Tangent bounds for a 3D quantum dot with 7 electrons (5 up, 2 down) at coupling 1/4

In the 3D continuum and in oscillator units, 7 electrons (5 up, 2 down) have H = Σ (pᵢ² + rᵢ²)/2 + Σ 1/(4rᵢⱼ), with 21 pairs. Bound the lowest energy E.

Final and intermediate bounds are rounded outwards (lower ones down, upper ones up), with their coefficients rounded in the safe direction. Gaps come from the printed bounds.

1. No repulsion. The shells hold 1, 3, 1 up and 1, 1 down, with six quanta in all, so E ≥ 6 + 21/2 = 16.5.

2. One tangent. 1/r is convex in r², so 1/r ≥ 3/(2d) − r²/(2d³) for any d > 0, which leaves a solvable oscillator. The sum of rᵢⱼ² is the particle number times the sum of squared distances from the centre of mass, so only the relative modes soften, to a frequency Ω. Here Ω² = 1 − 1.75/d³ and the constant is 7.875/d. Filling shells, the relative modes give at least 15Ω. At and near the optimized d:
d = 2.1: Ω = √(1 − 1.75/2.1³) ≥ 0.9005 and E ≥ 3/2 + 15·0.9005 + 7.875/2.1 ≥ 18.757
d = 2.3: Ω = √(1 − 1.75/2.3³) ≥ 0.9252 and E ≥ 3/2 + 15·0.9252 + 7.875/2.3 ≥ 18.801
d = 2.9: Ω = √(1 − 1.75/2.9³) ≥ 0.9634 and E ≥ 3/2 + 15·0.9634 + 7.875/2.9 ≥ 18.666

3. A tangent for each kind of pair. Take d = 2.2 for the ten ↑↓ pairs, 2.4 for the ten ↑↑ pairs and 2.3 for the one ↓↓ pair.
The ↑ and ↓ clouds oscillate against each other at √(1 − 1.75/2.2³) ≥ 0.9141.
Within ↑ there are at least 11 quanta with zero-point motion, at √(1 − 1.25/2.4³ − 0.5/2.2³) ≥ 0.9287.
Within ↓ there are at least 5/2 quanta with zero-point motion, at √(1 − 0.5/2.3³ − 1.25/2.2³) ≥ 0.9173.
E ≥ 3/2 + (3/2)·0.9141 + 11·0.9287 + (5/2)·0.9173 + 3.75/2.2 + 3.75/2.4 + 0.375/2.3 ≥ 18.810.

4. Onsager's smearing. Smear each electron over a ball of radius 0.52R, which can only lower the repulsion, and add an opposite ball of charge 7 and radius R at their centre of mass. The field's energy is positive, a ball's own is 0.6Q²/radius, and the big one's potential at a distance s is at least 7(3R² − s²)/(2R³). So Σ 1/rᵢⱼ ≥ C/R − Σ rᵢⱼ²/(2R³), with C = 1.5·7² − 0.3·7²·0.52² − 0.6·7² − 0.6·7/0.52 ≥ 32.04, where step 2 had 31.5.
R = 2.3: Ω = √(1 − 1.75/2.3³) ≥ 0.9252 and E ≥ 3/2 + 15·0.9252 + 8.01/2.3 ≥ 18.860

5. A determinant. Fill the unit oscillator's orbitals, labelled by Cartesian quanta: (0,0,0) (1,0,0) (0,1,0) (0,0,1) (1,0,1) for spin up; (0,0,0) (0,1,0) for spin down. The pair distribution follows from the form factors ⟨a|e^(ik·r)|b⟩, quoted without e^(−x/2), where x = k²/2. Each mode contributes the Laguerre polynomial Lₙ(y) on the diagonal, and the squared modulus (m!/n!)y^(n−m)[Lₘ^(n−m)(y)]² between m < n quanta, with y half the square of that component of k. The squared form factors between different orbitals average to x/3 for (0,0,0)(1,0,0), (0,0,0)(0,1,0), (0,0,0)(0,0,1); x²/15 for (0,0,0)(1,0,1), (1,0,0)(0,1,0), (1,0,0)(0,0,1), (0,1,0)(0,0,1); x/3 − 2x²/15 + x³/35 for (1,0,0)(1,0,1), (0,0,1)(1,0,1); x³/105 for (0,1,0)(1,0,1).
Averaged over directions, the square of the diagonal form factors' sum is 49 − 28x + 74x²/15 − 4x³/15 + x⁴/105.
Exchange removes the sum of all squared moduli, 5 + 19x²/15 + 2x³/105 + x⁴/105 (spin up) and 2 + x²/5 (spin down).
Halving the rest, Σ⟨e^(ik·rᵢⱼ)⟩ = (21 − 14x + 26x²/15 − x³/7)e^(−x). By Fourier transformation, xʲe^(−x) adds to ⟨rˢ⟩ the Gaussian's value times (−s/2)(1 − s/2)…(j − 1 − s/2).
In Σ⟨1/rᵢⱼ⟩ the powers of x count as 1, 1/2, 3/4, 15/8 times √(2/π), which gives (21 − 7 + 1.3 − 15/56)·√(2/π) ≤ 11.994.
No particle can lose a quantum, so the centre of mass is in its ground state, and the relative motion has the oscillator energy 6 + 9 = 15, half of it kinetic.

6. The upper bound. Stretching only the relative coordinates by t gives ⟨H⟩ ≤ 3/2 + 15/(2t²) + 15t²/2 + 2.9985/t. At t = 1.05, E ≤ 19.428.

Result: 18.860 ≤ E ≤ 19.428. Relative to the trial energy's rise above step 1, 2.928, the gaps are 21.4% (one tangent), 21.1% (tangents by spin) and 19.4% (Onsager). The trial state's pairs have an rms distance of 1.05·√(7·15/21) ≈ 2.35 and a mean 1/r of 0.544, where step 2's tangent at d = 2.3 credits them with 0.425.

The smearing and the same determinant at other couplings, with gaps relative to the upper bound's rise above 33/2:
Coupling 0.05: 16.9797 ≤ 3/2 + 15·√(1 − 0.35/2.23³) + 1.602/2.23 ≤ E ≤ 3/2 + (15/2)(1.01² + 1/1.01²) + 0.5997/1.01 ≤ 17.0968, a gap of 19.6%
Coupling 0.15: 17.9281 ≤ 3/2 + 15·√(1 − 1.05/2.27³) + 4.806/2.27 ≤ E ≤ 3/2 + (15/2)(1.03² + 1/1.03²) + 1.7991/1.03 ≤ 18.2730, a gap of 19.5%
Coupling 0.375: 20.0101 ≤ 3/2 + 15·√(1 − 2.625/2.35³) + 12.015/2.35 ≤ E ≤ 3/2 + (15/2)(1.07² + 1/1.07²) + 4.49775/1.07 ≤ 20.8411, a gap of 19.1%
Coupling 0.625: 22.246 ≤ 3/2 + 15·√(1 − 4.375/2.43³) + 20.025/2.43 ≤ E ≤ 3/2 + (15/2)(1.12² + 1/1.12²) + 7.49625/1.12 ≤ 23.581, a gap of 18.9%
Coupling 1.25: 27.533 ≤ 3/2 + 15·√(1 − 8.75/2.6³) + 40.05/2.6 ≤ E ≤ 3/2 + (15/2)(1.22² + 1/1.22²) + 14.9925/1.22 ≤ 29.991, a gap of 18.2%

Second case. 7 electrons (5 up, 2 down) have H = Σ (pᵢ² + rᵢ²)/2 + Σ 2/rᵢⱼ, with 21 pairs.

1. No repulsion. As in the last case.

2. One tangent. Here Ω² = 1 − 14/d³ and the constant is 63/d. Filling shells, the relative modes give at least 15Ω. At and near the optimized d:
d = 2.6: Ω = √(1 − 14/2.6³) ≥ 0.4510 and E ≥ 3/2 + 15·0.4510 + 63/2.6 ≥ 32.49
d = 2.8: Ω = √(1 − 14/2.8³) ≥ 0.6018 and E ≥ 3/2 + 15·0.6018 + 63/2.8 ≥ 33.02
d = 3.5: Ω = √(1 − 14/3.5³) ≥ 0.8206 and E ≥ 3/2 + 15·0.8206 + 63/3.5 ≥ 31.80

3. A tangent for each kind of pair. Take d = 2.7 for the ten ↑↓ pairs, 3 for the ten ↑↑ pairs and 3 for the one ↓↓ pair.
The ↑ and ↓ clouds oscillate against each other at √(1 − 14/2.7³) ≥ 0.5373.
Within ↑ there are at least 11 quanta with zero-point motion, at √(1 − 10/3³ − 4/2.7³) ≥ 0.6529.
Within ↓ there are at least 5/2 quanta with zero-point motion, at √(1 − 4/3³ − 10/2.7³) ≥ 0.5863.
E ≥ 3/2 + (3/2)·0.5373 + 11·0.6529 + (5/2)·0.5863 + 30/2.7 + 30/3 + 3/3 ≥ 33.06.

4. Onsager's smearing. Smear each electron over a ball of radius 0.52R, which can only lower the repulsion, and add an opposite ball of charge 7 and radius R at their centre of mass. The field's energy is positive, a ball's own is 0.6Q²/radius, and the big one's potential at a distance s is at least 7(3R² − s²)/(2R³). So Σ 1/rᵢⱼ ≥ C/R − Σ rᵢⱼ²/(2R³), with C = 1.5·7² − 0.3·7²·0.52² − 0.6·7² − 0.6·7/0.52 ≥ 32.04, where step 2 had 31.5.
R = 2.8: Ω = √(1 − 14/2.8³) ≥ 0.6018 and E ≥ 3/2 + 15·0.6018 + 64.08/2.8 ≥ 33.41

5. A determinant. As in the last case.

6. The upper bound. Stretching only the relative coordinates by t gives ⟨H⟩ ≤ 3/2 + 15/(2t²) + 15t²/2 + 23.988/t. At t = 1.33, E ≤ 37.05.

Result: 33.41 ≤ E ≤ 37.05. Relative to the trial energy's rise above step 1, 20.55, the gaps are 19.6% (one tangent), 19.4% (tangents by spin) and 17.7% (Onsager). The trial state's pairs have an rms distance of 1.33·√(7·15/21) ≈ 2.97 and a mean 1/r of 0.429, where step 2's tangent at d = 2.8 credits them with 0.335.

The smearing and the same determinant at other couplings, with gaps relative to the upper bound's rise above 33/2:
Coupling 0.4: 20.2372 ≤ 3/2 + 15·√(1 − 2.8/2.36³) + 12.816/2.36 ≤ E ≤ 3/2 + (15/2)(1.08² + 1/1.08²) + 4.7976/1.08 ≤ 21.1203, a gap of 19.1%
Coupling 1.2: 27.125 ≤ 3/2 + 15·√(1 − 8.4/2.6³) + 38.448/2.6 ≤ E ≤ 3/2 + (15/2)(1.21² + 1/1.21²) + 14.3928/1.21 ≤ 29.499, a gap of 18.3%
Coupling 3: 40.664 ≤ 3/2 + 15·√(1 − 21/3.07³) + 96.12/3.07 ≤ E ≤ 3/2 + (15/2)(1.46² + 1/1.46²) + 35.982/1.46 ≤ 45.651, a gap of 17.1%
Coupling 5: 53.7 ≤ 3/2 + 15·√(1 − 35/3.5³) + 160.2/3.5 ≤ E ≤ 3/2 + (15/2)(1.66² + 1/1.66²) + 59.97/1.66 ≤ 61.02, a gap of 16.4%
Coupling 10: 81.35 ≤ 3/2 + 15·√(1 − 70/4.23³) + 320.4/4.23 ≤ E ≤ 3/2 + (15/2)(2.04² + 1/2.04²) + 119.94/2.04 ≤ 93.31, a gap of 15.6%